A particle in a wavy disc with the harmonics 1 and 5

A hard wall follows (0.8ρ cos t, ρ sin t), with ρ = 1 + 0.2 cos t − 0.1 cos 5t. Bound the lowest eigenvalue λ of the continuum −∇² inside.

Bounds, including those on the sums u and v, are rounded outwards (lower ones down, upper ones up). Percentages come from the printed bounds.

The area is 0.82π, so Faber–Krahn gives λ ≥ 7.052. In polar coordinates, these two sums solve −∇²ψ = k²ψ exactly, for k = 2.68 and 2.86:

u = J₀(2.68r) + 0.5 J₁(2.68r) cos θ − 0.28 J₂(2.68r) cos 2θ − 0.41 J₃(2.68r) cos 3θ + 0.9 J₄(2.68r) cos 4θ − 8.5 J₅(2.68r) cos 5θ + 12 J₆(2.68r) cos 6θ
v = J₀(2.86r) + 0.54 J₁(2.86r) cos θ − 0.2 J₂(2.86r) cos 2θ − 0.58 J₃(2.86r) cos 3θ + 1.1 J₄(2.86r) cos 4θ − 6.2 J₅(2.86r) cos 5θ + 7.3 J₆(2.86r) cos 6θ

Along the part of the wall that symmetry doesn't repeat, with each term rounded to three decimals and left out if that gives zero:

t | r, θ | u on the wall | v on the wall
0° | 0.880, 0.0° | 0.024 + 0.264 − 0.119 − 0.078 + 0.055 − 0.128 + 0.037 = 0.055 | −0.057 + 0.266 − 0.090 − 0.127 + 0.083 − 0.125 + 0.032 = −0.018
15° | 0.951, 18.5° | −0.073 + 0.230 − 0.101 − 0.052 + 0.019 + 0.008 − 0.020 = 0.011 | −0.151 + 0.223 − 0.075 − 0.085 + 0.029 + 0.008 − 0.018 = −0.069
30° | 1.076, 35.8° | −0.219 + 0.154 − 0.043 + 0.035 − 0.084 + 0.310 − 0.091 = 0.062 | −0.285 + 0.135 − 0.031 + 0.056 − 0.126 + 0.297 − 0.078 = −0.032
45° | 1.098, 51.3° | −0.240 + 0.113 + 0.030 + 0.110 − 0.101 + 0.077 + 0.076 = 0.065 | −0.304 + 0.096 + 0.021 + 0.174 − 0.150 + 0.074 + 0.065 = −0.024
60° | 1.002, 65.2° | −0.136 + 0.094 + 0.085 + 0.099 − 0.013 − 0.188 + 0.064 = 0.005 | −0.211 + 0.088 + 0.062 + 0.159 − 0.020 − 0.182 + 0.056 = −0.048
75° | 0.944, 77.9° | −0.063 + 0.051 + 0.115 + 0.054 + 0.046 − 0.152 − 0.016 = 0.035 | −0.142 + 0.050 + 0.086 + 0.087 + 0.069 − 0.147 − 0.014 = −0.011
90° | 1.000, 90.0° | −0.134 + 0.131 + 0.083 − 0.074 = 0.006 | −0.209 + 0.096 + 0.125 − 0.064 = −0.052
105° | 1.032, 102.1° | −0.171 − 0.044 + 0.121 − 0.065 + 0.061 + 0.225 − 0.026 = 0.101 | −0.243 − 0.040 + 0.088 − 0.103 + 0.092 + 0.217 − 0.023 = −0.012
120° | 0.906, 114.8° | −0.012 − 0.108 + 0.079 − 0.080 − 0.010 + 0.121 + 0.037 = 0.027 | −0.093 − 0.107 + 0.059 − 0.131 − 0.015 + 0.118 + 0.032 = −0.137
135° | 0.713, 128.7° | 0.275 − 0.181 + 0.020 − 0.042 − 0.024 − 0.011 + 0.007 = 0.044 | 0.201 − 0.194 + 0.016 − 0.071 − 0.036 − 0.011 + 0.006 = −0.089
150° | 0.632, 144.2° | 0.401 − 0.234 − 0.025 − 0.010 − 0.013 − 0.027 − 0.005 = 0.087 | 0.335 − 0.255 − 0.019 − 0.017 − 0.021 − 0.027 − 0.004 = −0.008
165° | 0.679, 161.5° | 0.329 − 0.276 − 0.069 + 0.024 + 0.006 − 0.002 − 0.003 = 0.009 | 0.258 − 0.297 − 0.054 + 0.039 + 0.009 − 0.002 − 0.003 = −0.050
180° | 0.720, 180.0° | 0.265 − 0.290 − 0.094 + 0.048 + 0.027 + 0.051 + 0.012 = 0.019 | 0.190 − 0.309 − 0.073 + 0.080 + 0.042 + 0.050 + 0.010 = −0.010

A fine grid with a bound on the second derivative proves u ≥ 0.0012 and v ≤ −0.0019 on the whole wall. As v(0) = 1, a nodal domain of v lies inside, so λ ≤ 2.86² = 8.1796. If u were negative somewhere inside, that nodal domain would have the level 2.68², and so by Faber–Krahn an area of at least 0.8051π. For r ≤ 0.15, |Jₘ(x)| ≤ (x/2)ᵐ/m! gives u ≥ J₀(0.402) − 0.107 > 0. The remaining area 0.7975π is too small. So u is positive, and by Barta λ ≥ 2.68² = 7.1824. Linear programs for the coefficients, which must leave a margin for the gaps in the grid, give:

highest order | lower | upper | gap/upper | time
0 | 4.7 | 14.5 | 68% | 0.1 s
1 | 5.2 | 10.2 | 49% | 0.3 s
2 | 5.99 | 8.99 | 33% | 0.2 s
4 | 6.18 | 8.63 | 28% | 0.3 s
7 | 7.29 | 7.97 | 8.5% | 0.5 s
11 | 7.42 | 7.83 | 5.2% | 0.7 s
17 | 7.54 | 7.71 | 2.2% | 1.1 s

The best lower bound, 7.54, beats Faber–Krahn by 6.9%.